Ground-state phase diagram of the Ising model on the honeycomb lattice

The infinite honeycomb lattice consists of the integer points (x, y) with x − y not divisible by 3, with metric R² = x² + xy + y². Each site has a spin σ = ±1, and H = Σ J σᵢσⱼ, counting each pair once, with couplings labelled by symmetry class.

class | R² | example | pairs per site
1 | 1 | (1,0) to (0,1) | 3/2
3 | 4 | (−1,0) to (1,0) | 3/2

Bound the ground-state energy per site, E₀, for all real J₁ and J₃.

With spatial averages C = ⟨σᵢσⱼ⟩, the energy per site is E = (3/2)J₁C₁ + (3/2)J₃C₃. An inequality that holds in every state of a small cluster can be averaged over all the cluster's symmetry images. That makes it a linear constraint on these moments in any configuration, periodic or not. Below, a, b, c, … are the values on a cluster's sites, in order, and brackets give the classes of their pairs.

On the 4-site cluster a (0,2), b (0,1), c (1,0), d (2,0) [ab, bc, cd in class 1; da in 3], one of a = b, b = c, c = d, d ≠ a must fail. Their failure rates obey 3(1 − C₁)/2 + (1 + C₃)/2 ≥ 1, or L₁ = 2 − 3C₁ + C₃ ≥ 0.
On the 4-site cluster a (0,2), b (2,0), c (1,0), d (0,1) [bc, cd, da in 1; ab in 3], one of a = b, b ≠ c, c ≠ d, d ≠ a must fail. Their failure rates obey (1 − C₃)/2 + 3(1 + C₁)/2 ≥ 1, or L₂ = 2 + 3C₁ − C₃ ≥ 0.

These, with the obvious 1 + C₃ ≥ 0 and 1 − C₃ ≥ 0, enclose a polygon with 4 vertices. As E is linear, its least value at a vertex bounds E₀ from below.

vertex | k with Lₖ = 0 | C₁ | C₃ | E
I | 1 | 1 | 1 | (3J₁ + 3J₃)/2
II | 2 | −1 | −1 | (−3J₁ − 3J₃)/2
III | 1 | 1/3 | −1 | (J₁ − 3J₃)/2
IV | 2 | −1/3 | 1 | (3J₃ − J₁)/2

Periodic structures realize these:
I: σ = +1 everywhere.
II: σ = −1 only where x − y ≡ 1 mod 3 (2-site cell).
III: σ = −1 only where x − y ≡ 1, 2 mod 6 (4-site cell).
IV: σ = −1 only where x + y ≡ 0 mod 2 (4-site cell).

As all 4 are realized, the bound is always exact. A realized vertex is a ground state wherever no adjacent vertex (in brackets) is lower:
I: J₁ + 3J₃ ≤ 0 (III), J₁ ≤ 0 (IV).
II: J₁ ≥ 0 (III), J₁ + 3J₃ ≥ 0 (IV).
III: J₁ + 3J₃ ≥ 0 (I), J₁ ≤ 0 (II).
IV: J₁ ≥ 0 (I), J₁ + 3J₃ ≤ 0 (II).

The last table starts from the box in which each moment has its own range, and admits the Lₖ by cluster size. It counts the region's vertices and those that a structure realizes. The searches whose results were kept took under 0.01 s, with candidate clusters and inequalities already listed.

inequalities | vertices | realized | relative area
none | 4 | 2 | 1.50
up to 4 sites | 4 | 4 | 1.00